A Delsarte–Yudin test of the axes through the half-cube in 8 dimensions as a ground state of −r on ℝP⁷

N = 64 undirected axes in ℝ⁸ act as classical particles. Two at an angle θ have the distance r = sin θ. The energy E sums −r over all 2016 pairs, and E₀ is its minimum. The candidate is the axes through the binary words of length 8 with an even number of ones, with each symbol replaced by ±1 and the whole vector normalized.

Bounds are rounded outwards (lower ones down, upper ones up). Unlike other decimals, differences from a bound (also as percentages) use its printed value.

Words that differ in w places have the inner product 1 − (1/4)w. The partners number C(8, w): 28 at w = 2, 70 at w = 4, 28 at w = 6, 1 at w = 8. Opposite points share an axis, so the counts at ± each inner product are added and halved.

With t = cos²θ, a pair has f(t) = −(1 − t)^(1/2). The zonal polynomials of ℝP⁷ are P₁ = (8t − 1)/7, P₂ = (40t² − 20t + 1)/21, P₃ = (896t³ − 840t² + 180t − 5)/231, … Decimals are calculated from unrounded values, and then rounded.
t | partners n | f | P₁ | P₂ | P₃
0 | 35 | −1 | −1/7 | 1/21 | −5/231
1/4 | 28 | −0.8660254 | 1/7 | −1/14 | 1/154
So E/N = ½ Σ n f = −29.62436. The candidate's structure factors S_k = 1 + Σ n P_k are S₁ = 0, S₂ = 2/3, S₃ = 14/33, so it's a 1-design. Any configuration's S_k are sums of squares, and for h = Σ c_k P_k,
2E/N = 64c₀ − h(1) + Σ n (f − h) + Σ_(k≥1) c_k S_k.
A bound needs h ≤ f and c₁, c₂, … ≥ 0.

Interpolating f at its own 0, 1/4, 1/4 gives Newton coefficients −1, 0.5358984, 0.1658075, and h = −0.9319764 + 0.5051815 P₁ + 0.08704896 P₂. It proves E₀/N ≥ −29.6534, and misses the candidate by (c₂S₂)/2 ≈ 0.0290.

In an ideal 2-design, the 63 partners would have Σt = 7, Σt² = 7/5. Radau quadrature puts them at 0 and the root of 5t − 1, with weights 28, 35. The divided differences of f at 0, 1/5, 1/5 are
order 0: −1, −0.8944272, −0.8944272
order 1: 0.527864, 0.559017
order 2: 0.1557647
Newton's products expand as
t = 1/8 + (7/8) P₁
t(t − 1/5) = 1/80 + (21/80) P₁ + (21/40) P₂
So h = −0.9320699 + 0.5027693 P₁ + 0.08177649 P₂. The slack f − h = t(t − 1/5)² f⁽³⁾(ξ)/6 is nonnegative, like every derivative of f. Hence E₀/N ≥ (64c₀ − h(1))/2 ≈ (64 × (−0.9320699) − (−0.347524))/2, and
−29.6525 ≤ E₀/N ≤ −29.6243.

These bounds differ by 0.0282, which is 9.8% of the 0.289 saved over random positions. Of the slack, 3.1% comes from t = 1/4 and 96.9% from S₂. The candidate is not a ground state: numerical descent reaches a verified E/N ≤ −29.6509, which is below the candidate's E/N by 0.0265, or 94% of the gap. So −29.6525 ≤ E₀/N ≤ −29.6509.

Lower degrees give −29.699 (degree 1, contacts at 0.111).